Do 4pσ and 6hσ cross in ON¹⁴⁺?

An electron in ℝ³ has H = −½Δ − 8/r_A − 7/r_B in atomic units, with A and B fixed R apart. In ξ = (r_A+r_B)/R and η = (r_B−r_A)/R, the level 4pσ has axial angular momentum m = 0, 2 nodes in ξ and one node in η, and 6hσ has m = 0, no node in ξ and 5 nodes in η (the names are those of the united atom). Are their energies E(R) ever equal?

Bounds are rounded outwards (lower ones down, upper ones up). The column "apart by at least" and the percentage come from the printed bounds.

4pσ starts from charge 15's 4p as −225/32 − (105/4)R². 3sσ and 4pσ never cross, so at large R they end at −32/9 (n = 3 on A) and −49/18 (n = 3 on B), 4pσ with parabolic numbers n₁ = 2, n₂ = 0. There it is about −49/18 − 8/R + 72/(7R²).
6hσ starts from charge 15's 6h as −25/8 − 0.09065R². The levels 1sσ, 2pσ, … differ only in η nodes and never cross. At large R the first 5 go to A's n = 1 to 3 and B's n = 1 to 2, so 6hσ ends at −49/18 on B, with n = 3 and parabolic numbers n₁ = 0, n₂ = 2. There it is about −49/18 − 8/R − 72/(7R²).
These series put 4pσ lower at small R and 6hσ lower at large R.

With E = −2p²/R², 2r_Ar_B(H−E) is the sum of X = −∂(ξ²−1)∂ + p²(ξ²−1) − 15Rξ on ξ > 1 and Y = −∂(1−η²)∂ + p²(1−η²) − Rη on |η| < 1. 4pσ pairs X's third eigenvalue α with Y's second β, and 6hσ the lowest with the sixth. As α + β grows with p and vanishes at the level, a level is above a trial energy exactly when its α + β > 0 there. On Laguerre and Legendre series, X and Y are diagonal plus a sum of squares. Dropping the squares beyond a cut gives exact floors under α and β, and zeroing the coefficients beyond it gives ceilings.
At R = 2.5 and p = 3.8, 4pσ has α ≤ −10.6 and β ≤ 8.6, so α + β ≤ −2; 6hσ has α ≥ −36 and β ≥ 37, so α + β ≥ 1. So 4pσ < −2(3.8/2.5)² < 6hσ.
At R = 4 and p = 6, 4pσ has α ≥ −12 and β ≥ 14, so α + β ≥ 2; 6hσ has α ≤ −52 and β ≤ 50, so α + β ≤ −2. So 6hσ < −2(6/4)² < 4pσ.
Hence they cross between 2.5 and 4. At 4, cuts at N Laguerre and L Legendre terms give:
N | L | 6hσ | 4pσ | apart by at least | time
4 | 7 | [−5.63, −4.59] | [−4.27, −4.24] | 0.32 | 10 ms
4 | 9 | [−5.31, −4.99] | [−4.26, −4.24] | 0.73 | 10 ms
4 | 11 | [−5.032, −5.023] | [−4.254, −4.246] | 0.769 | 10 ms

Bisecting [2.5, 4], with cuts that enclose each level to 1/30 of their difference before rounding:
R | 4pσ | 6hσ | lower | N, L (each the larger of the two levels')
3 | [−4.624, −4.622] | [−4.674, −4.672] | 6hσ | 5, 10
2.8 | [−4.73, −4.72] | [−4.50, −4.48] | 4pσ | 5, 10
2.9 | [−4.672, −4.670] | [−4.586, −4.585] | 4pσ | 5, 10
2.95 | [−4.647, −4.646] | [−4.631, −4.629] | 4pσ | 5, 11
2.98 | [−4.632, −4.631] | [−4.657, −4.655] | 6hσ | 5, 11
2.96 | [−4.6414, −4.6413] | [−4.6387, −4.6386] | 4pσ | 5, 12
2.97 | [−4.637, −4.636] | [−4.648, −4.647] | 6hσ | 5, 12
2.965 | [−4.6391, −4.6389] | [−4.6430, −4.6429] | 6hσ | 5, 12
A crossing lies in [2.96, 2.965], a range of 0.17%. The product RE falls as R grows, by the virial theorem, so the energy there is between 2.965×(−4.639)/2.96 ≥ −4.647 and 2.96×(−4.6413)/2.965 ≤ −4.633, using long cuts for 4pσ's floor at 2.965 and its ceiling at 2.96.

There, uncertified, 4pσ has kinetic energy 3.22, ⟨ξ⟩ = 1.58 and ⟨η⟩ = −0.86 in its eigenfunctions of X and Y, and 6hσ has 7.19, 1.21 and −0.02, so the slopes differ by 3.97/2.96 ≈ 1.3. Both have m = 0, yet the non-crossing rule fails, because α is a further conserved quantity: about −10.5 for 4pσ and −40.6 for 6hσ.

Since RE falls, on a stretch [x, y] the difference 4pσ − 6hσ is at least (y × 4pσ's floor at y − x × 6hσ's ceiling at x)/y:
on [7.12, 8], (7.12×4.11 − 8×3.59)/8 ≥ 0.0679;
on [6.1, 7.12], (6.1×4.42 − 7.12×3.68)/7.12 ≥ 0.106;
on [4.8, 6.1], (4.8×4.88 − 6.1×3.81)/6.1 ≥ 0.0300;
on [4, 4.8], (4×5.02 − 4.8×4.05)/4.8 ≥ 0.133.
That excludes a crossing from 4 to 8.